Certified bond orders and spin densities of the anion of [5]radialene in the Hubbard model

The neutral parent is C₁₀H₁₀, with the SMILES C=C1C(=C)C(=C)C(=C)C1=C. Its 10 carbons, numbered in that order, have one π orbital each, and the 10 bonds are 1–2–3–4, 5–6, 7–8, 9–10, 2–9, 3–5, 5–7 and 7–9. The Hamiltonian is H = −Σ tᵢⱼhᵢⱼ + U Σ nᵢ↑nᵢ↓, where hᵢⱼ = Σσ (c†ᵢσ cⱼσ + h.c.) hops along a bond. The hopping tᵢⱼ is 0.9 on 2–3, 2–9, 3–5, 5–7 and 7–9, and 1.1 on the other bonds, with U = 1.5.

Consider the lowest state of this finite lattice model with 11 π electrons and total spin S = Sᶻ = 1/2, or the equal mixture if there are several. We bound its expectation values of nine local operators X, such as h₁₂, Sᶻ₁, n₂↑n₂↓ and S₁·S₂. A bond's order is ⟨hᵢⱼ⟩/2.

Bounds are rounded outwards (lower ones down, upper ones up). Ratios and percentages come from the printed numbers.

The Hückel levels are −2.321, −1.413 (twice), −0.591 (twice), 0.521, 0.856 (twice) and 2.047 (twice), so 11 free electrons leave an open shell, with one in the orbital at 0.521. Atom by atom, the frontier orbital is (0.40, −0.19, −0.19, 0.40, −0.19, 0.40, −0.19, 0.40, −0.19, 0.40) at 0.521. A Lanczos vector of spin 1/2 over 52,920 determinants shows that the lowest doublet has ⟨H⟩ ≤ −8.0567, against −7.6548 for the best determinant found, a correlation energy of 0.4019. So that doublet's ⟨X⟩ lies between the least and greatest values over all moments that obey its ceiling on ⟨H⟩, make ⟨A†B⟩ a positive semidefinite matrix, and have ⟨A†Z⟩ = 0 for Z = Σnᵢ − 11 and the total Sᶻ − 1/2 and S⁺. They are also invariant under the 10 permutations of the atoms that preserve H. A and B run over 1, cᵢσ, nᵢ, nᵢ↑nᵢ↓, cᵢ↑cᵢ↓ and the spins Sᵢ and the families below, together with adjoints, spin-rotated images and i ↔ j.

level | added | moments | ⟨H⟩ ≥ | room under the ceiling | room/correlation energy | seconds for all X
1 | nᵢ↓cᵢ↑ on the 10 atoms | 119 | −8.4078 | 0.3511 | 87% | 3.2
2 | Sᶻᵢcⱼ↑ + S⁻ᵢcⱼ↓ on the 10 bonds; Sᶻᵢcₖ↑ + S⁻ᵢcₖ↓ on the 15 pairs i, k two bonds apart | 525 | −8.1522 | 0.0955 | 24% | 47
3 | nᵢcⱼ↑ on the 10 bonds; c†ᵢσ cⱼσ′ and cᵢσ cⱼσ′ on the 10 bonds; c†ⱼ↓cᵢ↑cᵢ↓ on the 10 bonds | 1150 | −8.0978 | 0.0411 | 10% | 260
4 | stationarity conditions, ⟨[H, A†B]⟩ = 0, true of any eigenstate, for A and B of the form cᵢ↑ or nᵢ↓cᵢ↑ | 1150 | −8.0957 | 0.0390 | 9.7% | 260

Each end of each interval on ⟨X⟩ has its own verified certificate.

X | free electrons | level 1 | level 2 | level 3 | level 4 | symmetry-averaged trial state
h₁₂ | 1.597 | [1.20, 1.70] | [1.36, 1.63] | [1.422, 1.595] | [1.485, 1.551] | 1.538
h₂₃ | 0.744 | [0.46, 0.98] | [0.61, 0.88] | [0.658, 0.834] | [0.715, 0.765] | 0.727
h₁₂ − h₂₃ | 0.853 | [0.24, 1.21] | [0.49, 1.00] | [0.595, 0.929] | [0.721, 0.834] | 0.811
Sᶻ₁ | 0.082 | [−0.04, 0.21] | [0.026, 0.156] | [0.0504, 0.1343] | [0.0839, 0.1014] | 0.0960
Sᶻ₂ | 0.018 | [−0.11, 0.14] | [−0.056, 0.074] | [−0.0343, 0.0496] | [−0.0014, 0.0161] | 0.0040
n₁↑n₁↓ | 0.329 | [0.08, 0.34] | [0.171, 0.299] | [0.1961, 0.2823] | [0.2268, 0.2540] | 0.2495
n₂↑n₂↓ | 0.270 | [0.13, 0.34] | [0.185, 0.293] | [0.2067, 0.2776] | [0.2349, 0.2506] | 0.2403
S₁·S₂ | −0.237 | [−0.52, 0.53] | [−0.361, −0.243] | [−0.3430, −0.2670] | [−0.3184, −0.2956] | −0.3119
S₂·S₃ | −0.051 | [−0.45, 0.52] | [−0.124, −0.021] | [−0.100, −0.036] | [−0.090, −0.042] | −0.063

Level 1 proves that bond 1–2 has a higher order than 2–3. Level 2 proves that the interaction lowers ⟨S₁·S₂⟩. Level 4 proves that the interaction lowers ⟨n₂↑n₂↓⟩. Subtracting level 4's intervals of h₁₂ and h₂₃ would give [0.720, 0.836], 1.03 times as wide as bounding the difference itself. Stationarity narrows the intervals by 25% for S₂·S₃ up to 79% for Sᶻ₂.

A worse trial state raises the ceiling. At level 3 the interval for h₂₃ then grows like this:

ceiling raised by | room | interval | width/√room
0 | 0.0411 | [0.658, 0.834] | 0.87
0.04 | 0.0811 | [0.620, 0.867] | 0.87
0.1 | 0.1411 | [0.577, 0.903] | 0.87
0.6 | 0.6411 | [0.371, 1.052] | 0.85

From the first row to the third, the width goes as the room to the power 0.50, near the ½ expected if the least energy at fixed ⟨X⟩ is quadratic in ⟨X⟩.